Confinement by zero-point motion across flat valleys

(a) A particle in four dimensions has H = −∇² + V with V = 18x²z² + x²u²/2 + 2y²z² (ħ²/2m = 1). E₀ is its lowest energy. V vanishes along every axis. Show that the spectrum is discrete all the same, and enclose E₀.
(b) As in (a), with V = 18x²z² + 18x²u² + 2y²z².

Bounds are rounded outwards (lower ones down, upper ones up), and the constant 1.018 is rounded down. Percentage gaps come from the rounded numbers as printed.

(a) Split each term 2kx²y² of V into equal halves. One borrows a share s of y's kinetic energy, with −s∂²/∂y² + kx²y² ≥ √(sk)|x|, and the other borrows likewise from x. What is left separates, and −μ∂²/∂x² + g|x| ≥ 1.018(μg²)^(1/3) by the first zero of Ai′. That operator has a discrete spectrum, so H has too.

Let x lend 1/4, y lend 1/4, z lend 1/4 and u lend 1/4 to each term that contains it. Then
  x: μ = 1 − 2(1/4) = 1/2, g = √((1/4)·9) + √((1/4)·(1/4)) = 3/2 + 1/4 = 7/4, μg² = 49/32
  y: μ = 1 − (1/4) = 3/4, g = √((1/4)·1) = 1/2, μg² = 3/16
  z: μ = 1 − 2(1/4) = 1/2, g = √((1/4)·9) + √((1/4)·1) = 3/2 + 1/2 = 2, μg² = 2
  u: μ = 1 − (1/4) = 3/4, g = √((1/4)·(1/4)) = 1/4, μg² = 3/64
so E₀ ≥ 1.018[(49/32)^(1/3) + (3/16)^(1/3) + 2^(1/3) + (3/64)^(1/3)] > 3.40.

Upper bound. Let ψ² be Gaussian with variances (α, β, δ, ε) and mean 0, so that its kinetic energy is 1/(4α) + 1/(4β) + 1/(4δ) + 1/(4ε). Here ⟨V⟩ = 18αδ + αε/2 + 2βδ. With α = 1/4, β = 3/4, δ = 1/4 and ε = 3/2, E₀ ≤ (1 + 1/3 + 1 + 1/6) + (9/8 + 3/16 + 3/8) = 67/16 < 4.19.

So 3.40 ≤ E₀ ≤ 4.19, a gap of 19% of the upper bound.

(b) Let x lend 1/4, y lend 9/16, z lend 1/4 and u lend 9/16 to each term that contains it. Then
  x: μ = 1 − 2(1/4) = 1/2, g = √((1/4)·9) + √((9/16)·9) = 3/2 + 9/4 = 15/4, μg² = 225/32
  y: μ = 1 − (9/16) = 7/16, g = √((1/4)·1) = 1/2, μg² = 7/64
  z: μ = 1 − 2(1/4) = 1/2, g = √((1/4)·9) + √((9/16)·1) = 3/2 + 3/4 = 9/4, μg² = 81/32
  u: μ = 1 − (9/16) = 7/16, g = √((1/4)·9) = 3/2, μg² = 63/64
so E₀ ≥ 1.018[(225/32)^(1/3) + (7/64)^(1/3) + (81/32)^(1/3) + (63/64)^(1/3)] > 4.83.

Upper bound. Here ⟨V⟩ = 18αδ + 18αε + 2βδ. With α = 1/6, β = 2/3, δ = 1/3 and ε = 1/3, E₀ ≤ (3/2 + 3/8 + 3/4 + 3/4) + (1 + 1 + 4/9) = 419/72 < 5.82.

So 4.83 ≤ E₀ ≤ 5.82, a gap of 17% of the upper bound.